Contact forces on a line: energy bounds for AAAAABB with masses 2 : 1

Particles on a continuous line, at zero total momentum, have H = Σpᵢ²/2mᵢ − Σgᵢⱼ δ(xᵢ − xⱼ), with ħ = 1, masses m_A = 2 and m_B = 1, and couplings g_AA = 3, g_AB = 2 and g_BB = 0. Like particles are bosons. Bound the bottom E of the spectrum of AAAAABB, and test its stability.

Bounds given as decimals are rounded outwards (lower ones down, upper ones up), and decimal values of ε down. Percentages come from the printed numbers.

Pairs. If the kinetic energy is shared out as Σaᵢⱼpᵢⱼ², with pᵢⱼ conjugate to xᵢ − xⱼ, each attractive pair contributes at least −g²/4a. With μ the reduced mass, the naive a = 1/(12μ) drops the pairs' overall motion, and Hall and Post's a = (mᵢ + mⱼ)/(2μΣm) does not. Their optimized version also mixes spectators' momenta into each pᵢⱼ (particles are numbered alphabetically). Percentages are gaps to the best upper bound, relative to its size.
The attractive pairs AA and AB get a = (1/12, 1/8) and E ≥ 10 × (−27) + 10 × (−8) = −350 (147%), or a = (1/6, 3/16) and E ≥ 10 × (−27/2) + 10 × (−16/3) = −565/3 (33%). With p₁₂ = (p₁ − p₂)/2 and p₁₆ = (p₁ − p₆)/2 + (1/4)(p₂ + p₃ + p₄ + p₅) + (5/19)p₇, the shares can be a = (0.1828, 0.1713), rounded down, and E ≥ −181.5 (28%).

Orderings. Cut space into the orderings of the particles, and split each contact's g into shares y and y′ for the two orderings that meet there. In one ordering, give the particles numbers u that step up by y from left to right. Completing the squares |∂ᵢΨ + 2mᵢuᵢΨ|², with Σmu shifted to 0, absorbs those shares and leaves the energy ε = −2[Σmu² − (Σmu)²/Σm], so E ≥ min ε. One choice is y = g/2. Another is Barta's, 2mᵢuᵢ = −∂ᵢ ln ψ for ψ = exp(−Σκᵢⱼ|xᵢ − xⱼ|) with κ = μg, and then ε is ψ's local energy. Mirror images are counted together.
Here κ = 3 (AA), 4/3 (AB) and 0 (BB).
ordering | ε for y = g/2 | 2mu from ψ | its ε
AAAAABB | −430/3 | −44/3, −26/3, −8/3, 10/3, 28/3, 20/3, 20/3 | −430/3
AAAABAB | −436/3 | −44/3, −26/3, −8/3, 10/3, 4, 12, 20/3 | −430/3
AAAABBA | −122 | −44/3, −26/3, −8/3, 10/3, 4, 4, 44/3 | −1322/9
AAABAAB | −1145/8 | −44/3, −26/3, −8/3, 4/3, 6, 12, 20/3 | −1282/9
AAABABA | −821/6 | −44/3, −26/3, −8/3, 4/3, 6, 4, 44/3 | −146
AAABBAA | −334/3 | −44/3, −26/3, −8/3, 4/3, 4/3, 26/3, 44/3 | −446/3
AABAAAB | −863/6 | −44/3, −26/3, −4/3, 0, 6, 12, 20/3 | −422/3
AABAABA | −3299/24 | −44/3, −26/3, −4/3, 0, 6, 4, 44/3 | −1298/9
AABABAA | −134 | −44/3, −26/3, −4/3, 0, 4/3, 26/3, 44/3 | −1322/9
ABAAAAB | −3539/24 | −44/3, −4, −6, 0, 6, 12, 20/3 | −138
ABAAABA | −141 | −44/3, −4, −6, 0, 6, 4, 44/3 | −1274/9
BAAAAAB | −154 | −20/3, −12, −6, 0, 6, 12, 20/3 | −1210/9
Halving is limited by BAAAAAB, where u = (0, 1, 5/2, 4, 11/2, 7, 8) and E ≥ −2[269 − 48²/12] = −154 (8.8%). Barta's choice is limited by AAABBAA, and gives E ≥ −446/3 (5.0%).

Best shares. Maximizing min ε, with y + y′ ≥ g at each contact, is a convex problem, whose solution is rounded here. The last column compares its multipliers with the orderings' probabilities in the best one-term trial state shown below, each rounded so that they add up to 1.
ordering | y | ε | probability
AAAAABB | 1.5, 1.5, 1.5, 1.5, 0.934, 0 | −141.6 | 0.162 / 0.157
AAAABAB | 1.5, 1.5, 1.5, 1.037, 1.066, 0.455 | −141.6 | 0.114 / 0.112
AAAABBA | 1.5, 1.5, 1.5, 1.126, 0, 1.545 | −141.6 | 0.055 / 0.051
AAABAAB | 1.5, 1.5, 1.154, 0.963, 1.5, 0.482 | −141.6 | 0.104 / 0.103
AAABABA | 1.5, 1.5, 1.229, 0.874, 0.588, 1.518 | −141.6 | 0.050 / 0.047
AAABBAA | 1.5, 1.5, 1.274, 0, 1.412, 1.5 | −141.6 | 0.041 / 0.037
AABAAAB | 1.5, 1.278, 0.846, 1.5, 1.5, 0.506 | −141.6 | 0.107 / 0.108
AABAABA | 1.5, 1.344, 0.771, 1.5, 0.62, 1.494 | −141.6 | 0.052 / 0.049
AABABAA | 1.5, 1.38, 0.726, 0.726, 1.38, 1.5 | −141.7 | 0.021 / 0.020
ABAAAAB | 1.409, 0.722, 1.5, 1.5, 1.5, 0.533 | −141.6 | 0.130 / 0.136
ABAAABA | 1.467, 0.656, 1.5, 1.5, 0.656, 1.467 | −141.7 | 0.032 / 0.031
BAAAAAB | 0.591, 1.5, 1.5, 1.5, 1.5, 0.591 | −141.6 | 0.132 / 0.149
So E ≥ −141.7, and with six decimals in y, E ≥ −141.585 (0.023%, 0.1 s).

Upper bounds. The state exp(−Σ c × gap between neighbours) is continuous if each rate c depends only on the two groups that the gap separates, and an ordering then has weight Π1/c, as does its mirror image.
Barta's ψ has c = 44/3 (A|AAAABB), 20/3 (B|AAAAAB), 70/3 (AA|AAABB), 56/3 (AB|AAAAB), 40/3 (BB|AAAAA), 26 (AAA|AABB), 74/3 (AAB|AAAB) and 68/3 (ABB|AAAA), and the weighted mean of its ε gives E ≤ −141.4. A sum of six such terms gives −141.553 (1.5 s).

Result. The same method bounds the fragments, whose energies are the break-up thresholds. For the whole cluster, −141.585 ≤ E ≤ −141.553. The thresholds obey E(AAAAAB) ≥ −115.501, E(AAAAA) + E(BB) ≥ −90.000, E(AAAABB) ≥ −78.719 and E(AAAAB) + E(AB) ≥ −62.967, and the rest are no lower than the last, so AAAAABB is stable by at least 26.